A stack of five layers of electrons

Fermions with the Coulomb interaction fill parallel planes, each with density 1/(πr_s²) and a neutralizing background in that plane, with no tunnelling. In Hartree units, we bound the ground-state energy per particle, ε, for d = 5, 8 and 20.

Layer | Height z | Charge | r_s | Flavours | Principal masses
1 | 0 | −1 | 15 | 2 | 1
2 | d | −1 | 15 | 6 | 1, 9
3 | 2d | −1 | 6 | 6 | 0.5, 4.5
4 | 3d | −1 | 10 | 1 | 5
5 | 4d | −1 | 15 | 4 | 1

Bounds on ε are rounded outwards (lower ones down, upper ones up). Gaps and the trial's gain come from the printed numbers.

A layer with ν flavours has kinetic energy at least t = 1/(ν m r_s²), and its Fermi sea has the exchange energy −8/(3π√ν r_s), with m the masses' geometric mean and exchange reduced by the ellipse. From above, each layer is independently a sea, a polarized sea or a crystal (a polarized determinant of Gaussians on a triangular lattice). Let x be its share of the particles.

Layer | Share x | t | Exchange | Best state | Kinetic | Potential
1 | 4/46 | 0.00222 | −0.0400 | crystal | 0.00890 | −0.06627
2 | 4/46 | 0.000247 | −0.0215 | crystal | 0.00584 | −0.06753
3 | 25/46 | 0.00309 | −0.0537 | crystal | 0.03887 | −0.15279
4 | 9/46 | 0.00200 | −0.0849 | crystal | 0.00656 | −0.10409
5 | 4/46 | 0.00111 | −0.0283 | crystal | 0.00890 | −0.06627
So Σxt = 0.00238 and ε ≤ −0.0963.

From below (Onsager, Lieb–Narnhofer), smear each charge of layer i, and its background, over a ball of radius Rᵢ, and let zᵢⱼ be the layers' distances. By Newton's theorem that can only lower repulsion. The smeared energy is positive, once the self-energies 3x/(5R) are added. A sheet's potential is −2πn|z|, so unsmearing the backgrounds costs xᵢ⟨|zᵢⱼ + h − h′| − zᵢⱼ⟩/r_s,j² for each ordered pair of layers, h and h′ being heights in their balls. Within a layer that's 18xR/(35r_s²). For hollow shells 3/5 and 18/35 become 1/2 and 2/3.

d = 5 | 1 | 2 | 3 | 4 | 5
R | 10 | 7.2 | 5.8 | 6.7 | 9.1
R/r_s | 0.67 | 0.48 | 0.97 | 0.67 | 0.61
self-energy | 0.00522 | 0.00725 | 0.05622 | 0.01752 | 0.00573
own background | 0.00199 | 0.00143 | 0.04503 | 0.00674 | 0.00181
The overlap 3–4 (5.8 + 6.7 > 5) costs 0.00405, 2–3 (7.2 + 5.8 > 5) costs 0.00212, 4–5 (6.7 + 9.1 > 5) costs 0.00149, 1–2 (10 + 7.2 > 5) costs 0.00085 and 1–3 (10 + 5.8 > 10) costs 0.00027. The remaining overlaps 1–4, 2–4, 2–5 and 3–5 together cost 0.00016. So ε ≥ 0.00238 − 0.09194 − 0.05700 − 0.00894, which certifies −0.1555.

d = 8 | 1 | 2 | 3 | 4 | 5
R | 12.7 | 9.1 | 6.2 | 8.1 | 11.2
R/r_s | 0.85 | 0.61 | 1.0 | 0.81 | 0.75
self-energy | 0.00411 | 0.00573 | 0.05259 | 0.01449 | 0.00466
own background | 0.00252 | 0.00181 | 0.04814 | 0.00815 | 0.00223
The overlap 3–4 (6.2 + 8.1 > 8) costs 0.00115, 4–5 (8.1 + 11.2 > 8) costs 0.00092, 2–3 (9.1 + 6.2 > 8) costs 0.00082 and 1–2 (12.7 + 9.1 > 8) costs 0.00066. The remaining overlaps 1–3, 2–4 and 3–5 together cost less than 0.00001. So ε ≥ 0.00238 − 0.08158 − 0.06285 − 0.00356, which certifies −0.1457.

d = 20 | 1 | 2 | 3 | 4 | 5
R | 15.5 | 15.4 | 6.5 | 10.7 | 15.7
R/r_s | 1.0 | 1.0 | 1.1 | 1.1 | 1.0
self-energy | 0.00337 | 0.00339 | 0.05017 | 0.01097 | 0.00332
own background | 0.00308 | 0.00306 | 0.05047 | 0.01077 | 0.00312
The overlap 1–2 (15.5 + 15.4 > 20) costs 0.00006 and 4–5 (10.7 + 15.7 > 20) costs 0.00002. The remaining overlap 2–3 costs less than 0.00001. So ε ≥ 0.00238 − 0.07122 − 0.07050 − 0.00009, which certifies −0.1395.

ε ≥ | d = 5 | d = 8 | d = 20
equal shells | −0.1658 (R = 5.2) | −0.1564 (R = 5.8) | −0.1535 (R = 6.4)
unequal shells | −0.1624 | −0.1516 | −0.1450
unequal balls | −0.1555 | −0.1457 | −0.1395
best gap/0.0987, the trial's gain over Σxt | 60% | 50% | 44%